The Hartree–Fock weight in OCl⁻, from energy moments

OCl⁻ has a bond of 1.71 Å, with z pointing from O to Cl. Ĥ is the Coulomb Hamiltonian of 10 electrons (16 more are frozen) in 8 orbitals: 2π⁴ 7σ² 3π⁴ of Hartree–Fock (RHF) in aug-cc-pVDZ, and the span of their 3 most occupied MP2 natural virtuals. Its rounded integrals define a finite-basis problem, not the continuum one. Energies are in mEh, with totals counted from E(RHF) = −534.308 Eh. The Fock levels are 2π −288 (58% on Cl), 7σ −274 (56% on Cl), 3π −142 (56% on O), 8σ 542 (61% on O) and 4π 1032. Percentages are uncertified weights of orbitals on atoms and, below, of vectors in excitations i → a of the RHF determinant (only the largest are listed).

ψ is the lowest of 326 ¹A₁ states (in C₂v), with energy E₀. Bound w = |⟨Φ|ψ⟩|², for the RHF determinant Φ, from its Lanczos coefficients a_k (diagonal) and b_k, which encode its energy moments, and a sharp floor under the second level. Bounds are rounded outwards. Widths are taken from the printed bounds; other table entries, intermediate steps and diagnostics use unrounded values.

As exceptions, (V/D)², the share of the variance and the share of the slack come from the printed numbers.

The second ¹A₁ level (87% 3π² → 8σ²), rounded down, is β = 427. A verified Cholesky factorization of Ĥ − β plus a rank-one term proves that only ψ lies below it (this step needs the whole matrix, and is not timed below). So w is Φ's whole weight below 427. These are the heaviest excitations in ψ, each with the norm V and mean energy D of its part of ĤΦ, and the first-order weight (V/D)² (all uncertified):
excitation | coupling V | energy D | (V/D)² | weight in ψ
7σ² → 8σ² | 158 | 1000 | 0.025 | 0.015
7σ 3π → 8σ 4π | 245 | 1707 | 0.021 | 0.013
3π² → 4π² | 196 | 1985 | 0.0097 | 0.0068
2π 3π → 4π² | 150 | 2222 | 0.0046 | 0.0038
2π² → 4π² | 131 | 2153 | 0.0037 | 0.0029

Their V² make up 91% of the variance, b₁² = 423.04². With a₁ = 0, Cantelli's inequality gives w ≥ 427²/(427² + 423.04²) ≈ 0.504. Next, a₂ = 2181.86, so the Ritz values are 1090.93 ∓ √(1090.93² + 423.04²) = −79.15 and 2261.01. As E₀ is below the first, averaging (Ĥ − 2261.01)² in Φ gives w ≤ (423.04² + 2261.01²)/2340.16² ≈ 0.967 (Gauss). For the other side, the pivots of the Lanczos matrix minus β start from d₁ = −427, with d₂ = 2181.86 − 427 + 423.04²/427 = 2174.0. Closing the chain with a* = β + b₂²/d₂ = 427 + 824.81²/2174.0 = 739.9 makes β an eigenvalue, with the levels −118.7, 427 and 2613.5 (Gauss–Radau) and the lowest eigenvector (1, −0.2805, 0.2695). No spectrum with these moments has less weight below β (Chebyshev–Markov–Stieltjes), so w ≥ 1/(1 + 0.2805² + 0.2695²) ≈ 0.868.

Repeating this for 9 steps (0.6 ms to find a_k and b_k), the lowest levels also enclose E₀ (Lehmann, Ritz). The last column uses the uncertified w = 0.94964:
k | a_k | b_k | d_k | a* | E₀ ≥ | E₀ ≤ | w ≥ | w ≤ | width/(1 − w)
1 | 0 | 423 | −427 | 8 | −419.2 | 0 | 0.504 | 1 | 9.8
2 | 2182 | 825 | 2174 | 740 | −118.7 | −79.1 | 0.868 | 0.967 | 2.0
3 | 3381 | 1460 | 2641 | 1234 | −93.7 | −86.3 | 0.934 | 0.958 | 0.48
4 | 2915 | 1638 | 1681 | 2023 | −90.9 | −88.4 | 0.9439 | 0.9538 | 0.20
5 | 3623 | 1033 | 1600 | 1094 | −89.85 | −89.34 | 0.9483 | 0.9510 | 0.054
6 | 3158 | 2285 | 2063 | 2957 | −89.69 | −89.48 | 0.9491 | 0.9504 | 0.026
7 | 5139 | 2156 | 2183 | 2557 | −89.634 | −89.554 | 0.94944 | 0.94999 | 0.011
8 | 4186 | 1686 | 1629 | 2172 | −89.616 | −89.589 | 0.94956 | 0.94978 | 0.0044
9 | 3844 | 2004 | 1672 | 2829 | −89.611 | −89.600 | 0.949605 | 0.949693 | 0.0017

At k = 3, 65% of the slack is in the lower bound, whose spectrum puts 0.031 at 427. The true second level has no weight, and the heaviest excited levels have 0.0043 at 472 (54% 7σ → 8σ), 0.0043 at 848 (64% 7σ² → 8σ²) and 0.019 at 2146 (24% 2π 3π → 4π²), uncertified. Lowering β to 169 or 14 would leave w ≥ 0.885 or 0.653. Knowing E₀ = −89.61 would give Eckart's w ≥ 427/516.61 ≈ 0.826, and Gordon's w ≤ 1/(1 + (89.61/423.04)²) ≈ 0.958, and then [0.938, 0.953] at k = 2, [0.9471, 0.9505] at k = 3 and [0.9487, 0.9500] at k = 4.

Varying O–Cl, with new orbitals each time:
O–Cl | b₁ | a₂ | b₂ | β | w ≥ (Cantelli) | w at k = 2 | w later | heaviest excitation
1.50 Å | 435 | 2390 | 791 | 606 | 0.659 | [0.919, 0.970] | [0.9610, 0.9636] at k = 4 | 1.1% 7σ 3π → 8σ 4π
1.71 Å | 423 | 2182 | 825 | 427 | 0.504 | [0.868, 0.967] | [0.9483, 0.9510] at k = 5 | 1.5% 7σ² → 8σ²
2.00 Å | 375 | 2002 | 862 | 228 | 0.269 | [0.743, 0.969] | [0.9250, 0.9279] at k = 8 | 2.7% 7σ² → 8σ²
2.30 Å | 309 | 1937 | 870 | 187 | 0.268 | [0.726, 0.977] | [0.9201, 0.9235] at k = 9 | 2.6% 7σ² → 8σ²
2.70 Å | 222 | 1773 | 759 | 260 | 0.578 | [0.883, 0.986] | [0.9654, 0.9682] at k = 7 | 1.2% 7σ² → 8σ²

So w is lower at 2.30 Å than at any other value shown.